Where are the electrons of Th¹⁰⁺?

The thorium ion Th¹⁰⁺ has 80 electrons and a fixed nucleus, with H = Σᵢ(−½∇ᵢ² − 90/rᵢ) + W (continuum, nonrelativistic, atomic units), where W sums 1/rᵢⱼ over 3160 pairs. Let n count the electrons within R of the nucleus. Bound ⟨n⟩ in an exact ground state, of energy E, for R = 0.022, 0.076, 0.2, 0.58 and 1.7 bohr.

Bounds are rounded outwards (lower ones down, upper ones up). The gap and percentages come from the printed numbers.

The Hartree–Fock determinant [Xe] 4f¹⁴ 5d¹⁰ 6s² ¹S gives E ≤ −24337. So for any number t, a lower bound L on H + tn gives, in the ground state, t⟨n⟩ ≥ L − E ≥ L + 24337. Smearing the 80 electrons to Gaussians of width s lowers their repulsion, and their difference from a screening charge (charges q shaped like exp(−r²/a²)) has a positive Coulomb energy. Dropping that square gives Onsager's inequality W ≥ Σᵢu(rᵢ) − D, with u(r) = maxₛ[Σq erf(r/√(a² + s²))/r − 1/(√(2π)s)] and D = ΣΣqq′/√(π(a² + a′²)). That leaves independent electrons, whose lowest levels we add up. At t = 0, (q, a) = (3.6, 0.023), (14, 0.083), (34.1, 0.25), (27.8, 0.69) gives D ≤ 8979.37 (the unrounded sum of self-energies near 225, 942, 1856, 447 and cross terms near 660, 552, 164, 2045, 632, 1458). At a few radii, with one term for each Gaussian and the smeared electron's self-energy last, adding the terms as rounded:

r | best s | u(r) | screened charge 90 − ru
0.01 | 0.012 | 149 + 187 + 154 + 45 − 33 = 502 | 85.0
0.03 | 0.017 | 103 + 179 + 153 + 45 − 23 = 457 | 76.3
0.1 | 0.036 | 36.0 + 123.5 + 144.7 + 45.1 − 11.1 = 338.2 | 56.2
0.3 | 0.084 | 12.0 + 46.7 + 101.4 + 42.5 − 4.7 = 197.9 | 30.6
1 | 0.31 | 3.60 + 14.00 + 34.09 + 26.09 − 1.29 = 76.49 | 13.5
3 | 1.2 | 1.20 + 4.66 + 11.36 + 9.25 − 0.33 = 26.14 | 11.6

Lower bounds on the filled levels of −½∇² − 90/r + u are 1s² −3562.71, 2s² −624.93, 2p⁶ −606.18, 3s² −162.22, 3p⁶ −152.70, 3d¹⁰ −134.45, 4s² −45.37, 4p⁶ −40.91, 4d¹⁰ −32.48, 4f¹⁴ −20.76, 5s² −14.21, 5p⁶ −12.44, 5d¹⁰ −9.31, 6s² −6.13, so E ≥ −15757.56 − 8979.37 ≥ −24737. That gap, 400 or 1.6% of the upper bound's size, gets divided by t, so t can't be small, while a large t distorts the atom.

The term tn is a barrier of radius R for t > 0, which bounds the count from below, and a well for t < 0, which bounds it from above. The screening is refitted each time. The table has the best t tried from a round series, and, if that gives information, a smaller and a larger one.

R | t | L | count
0.022 | 1000 | −22877 | ≥ 1.4
0.022 | 2000 | −21253 | ≥ 1.5
0.022 | 5000 | −18239 | ≥ 1.2
0.022 | −700 | −26185 | ≤ 2.7
0.022 | −1500 | −28008 | ≤ 2.5
0.022 | −3000 | −32091 | ≤ 2.6
0.076 | 150 | −23293 | ≥ 6.9
0.076 | 300 | −21977 | ≥ 7.8
0.076 | 700 | −19248 | ≥ 7.2
0.076 | −150 | −26322 | ≤ 13.3
0.076 | −300 | −28071 | ≤ 12.5
0.076 | −700 | −33679 | ≤ 13.4
0.2 | 70 | −22870 | ≥ 20.9
0.2 | 150 | −21017 | ≥ 22.1
0.2 | 300 | −18678 | ≥ 18.8
0.2 | −50 | −26206 | ≤ 37.4
0.2 | −100 | −27830 | ≤ 35.0
0.2 | −200 | −31586 | ≤ 36.3
0.58 | 20 | −23567 | ≥ 38.5
0.58 | 50 | −22078 | ≥ 45.1
0.58 | 100 | −20322 | ≥ 40.1
0.58 | −20 | −25988 | ≤ 82.6 (no information)
0.58 | −50 | −28068 | ≤ 74.7
0.58 | −100 | −31904 | ≤ 75.7
1.7 | 20 | −23304 | ≥ 51.6
1.7 | 50 | −21571 | ≥ 55.3
1.7 | 100 | −19404 | ≥ 49.3
1.7 | −700 | −80734 | ≤ 80.6 (no information)

For the barrier of height 150 and radius 0.2, (q, a) = (2.7, 0.02), (9.3, 0.066), (37.5, 0.28), (30.1, 0.75) gives D ≤ 7472.26 and, per electron, the lower bounds 1s² −3473.64, 2s² −526.89, 2p⁶ −510.43, 3s² −112.20, 3p⁶ −97.89, 3d¹⁰ −68.51, 4s² −36.41, 4p⁶ −31.49, 4f¹⁴ −22.98, 4d¹⁰ −22.21, 5s² −12.45, 5p⁶ −10.69, 5d¹⁰ −7.69, 5f² −5.96, so H + tn ≥ −13543.92 − 7472.26 ≥ −21017. Hence ⟨n⟩ ≥ (−21017 + 24337)/150 ≥ 22.1. Keeping the screening of t = 0 would give only 20.4.

For the well of depth 100 and radius 0.2, (q, a) = (3.6, 0.023), (13.9, 0.084), (34.4, 0.2), (27.7, 0.64) gives D ≤ 10263.18 and, per electron, the lower bounds 1s² −3623.07, 2s² −688.44, 2p⁶ −668.80, 3s² −212.57, 3p⁶ −206.48, 3d¹⁰ −194.43, 4s² −45.59, 4p⁶ −40.76, 4f¹⁴ −32.80, 4d¹⁰ −32.39, 5s² −13.78, 5p⁶ −12.02, 5d¹⁰ −9.12, 5f² −6.34, so H + tn ≥ −17566.54 − 10263.18 ≥ −27830. Hence ⟨n⟩ ≤ (−27830 + 24337)/(−100) ≤ 35.0. Keeping the screening of t = 0 would give only 36.3.

Taking the best rows, and that the count lies between 0 and 80:

R | subshells with ⟨r⟩ < R | determinant's count | certified count | enclosed charge 90 − ⟨n⟩
0.022 | 1s | 2.0 | 1.5 to 2.5 | 87.5 to 88.5
0.076 | 1s 2s 2p | 10.0 | 7.8 to 12.5 | 77.5 to 82.2
0.2 | 1s 2s 2p 3s 3p 3d | 27.8 | 22.1 to 35.0 | 55.0 to 67.9
0.58 | 1s 2s 2p 3s 3p 3d 4s 4p 4d 4f | 59.9 | 45.1 to 74.7 | 15.3 to 44.9
1.7 | 1s 2s 2p 3s 3p 3d 4s 4p 4d 4f 5s 5p 5d 6s | 79.1 | 55.3 to 80.0 | 10.0 to 34.7

The intervals span 50%, 47%, 46%, 49% and 31% of the determinant's counts. On average at most 24.7 electrons lie beyond 1.7 bohr.